Ground state of a quantum tree with four Dirichlet ends

The wires are AC, BO of length 1; BE, CD, EH, FG, AO, EO of length 2; AB, CF, FO of length 4. On each, the Hamiltonian is −d²/dx². At an end marked O, ψ = 0. At the vertices A to H, ψ is continuous and its outgoing slopes add up to zero. Bound the lowest level λ₁.

Bounds are rounded outwards (lower ones down, upper ones up), and the tabulated energies are rounded up. Gaps come from the printed bounds.

The total length is 26, and cutting CD, EH or FG would isolate a part from O, so rearrangement onto an interval with one free end gives λ₁ ≥ π²/2704 ≥ 0.00365.

The torsion function w solves −w″ = 1. Its vertex values, named after the vertices, obey Σ(own − neighbour's)/ℓ = Σℓ/2, summed over a vertex's wires, of lengths ℓ:

7A − B − 4C = 14
−A + 7B − 2E = 14
−4A + 7C − 2D − F = 14
−C + D = 2
−B + 3E − H = 6
−C + 4F − 2G = 20
−F + G = 2
−E + H = 2

So (A, B, C, D, E, F, G, H) = (2394, 1048, 3308, 3662, 1232, 3778, 4132, 1586)/177.

wire | ℓ | w, with x from the first end | maximum | ∫w | ∫w²
AB | 4 | 798/59 + 35x/354 − x²/2 | 13.53 at x = 35/354 | 44.226 | 509.7
AC | 1 | 798/59 + 2005x/354 − x²/2 | 18.69 at C | 16.191 | 264.4
BE | 2 | 1048/177 + 269x/177 − x²/2 | 7.076 at x = 269/177 | 13.548 | 92.0
CD | 2 | 3308/177 + 2x − x²/2 | 20.69 at D | 40.045 | 802.5
CF | 4 | 3308/177 + 943x/354 − x²/2 | 22.24 at x = 943/354 | 85.401 | 1827.1
EH | 2 | 1232/177 + 2x − x²/2 | 8.960 at H | 16.588 | 138.3
FG | 2 | 3778/177 + 2x − x²/2 | 23.345 at G | 45.356 | 1029.3
AO | 2 | 798/59 − 340x/59 − x²/2 | 13.53 at A | 14.192 | 131.2
BO | 1 | 1048/177 − 1919x/354 − x²/2 | 5.921 at B | 3.044 | 12.2
EO | 2 | 1232/177 − 439x/177 − x²/2 | 6.960 at E | 7.627 | 37.2
FO | 4 | 3778/177 − 1181x/354 − x²/2 | 21.34 at F | 48.023 | 729.8

For a positive function, the least value of −w″/w is a lower bound (Barta), so λ₁ ≥ 1/max w ≥ 0.04283. As a trial state, w gives λ₁ ≤ ∫w/∫w² ≈ 334.24/5573.7, at most 0.05997.

Grounding one more vertex (ψ = 0 there) gives a lowest level of at most λ₂. The new torsion function peaks at 52/3 for A, 700/31 for B, 14 for C, 18.37 for D, 300/13 for E, 12.66 for F, 15.84 for G and 23.22 for H. With F grounded it has A = 962/109, B = 560/109, C = 1162/109, D = 1380/109, E = 716/109, G = 2, H = 934/109 and peaks at D, so Barta gives λ₂ ≥ 0.0789.

With more digits, the energy of w is 334.240/5573.71 ≈ 0.0599672, and its variance is 26/5573.71 − 0.0599672² ≈ 0.00106869. Temple's bound is 0.0599672 − 0.00106869/(0.0789 − 0.0599672), so λ₁ ≥ 0.00352, no better than Barta's 0.04283. Each further step solves −v″ = w and replaces w by v. The table gives its energy and variance, and Temple's bound both with λ₂ ≥ 0.0789 and with λ₂ ≥ 0.152, which an exact count of levels proves.

step | upper | variance | lower, with 0.0789 | with 0.152 | smaller gap/upper | time so far
1 | 0.0599673 | 0.00106869 | 0.00352 | 0.04835 | 19% | <1 ms
2 | 0.055624 | 5.66×10⁻⁵ | 0.05319 | 0.05503 | 1.1% | 2 ms
3 | 0.0551795 | 6.15×10⁻⁶ | 0.054920 | 0.055115 | 0.12% | 3 ms
4 | 0.05512865 | 7.16×10⁻⁷ | 0.0550985 | 0.0551212 | 0.014% | 5 ms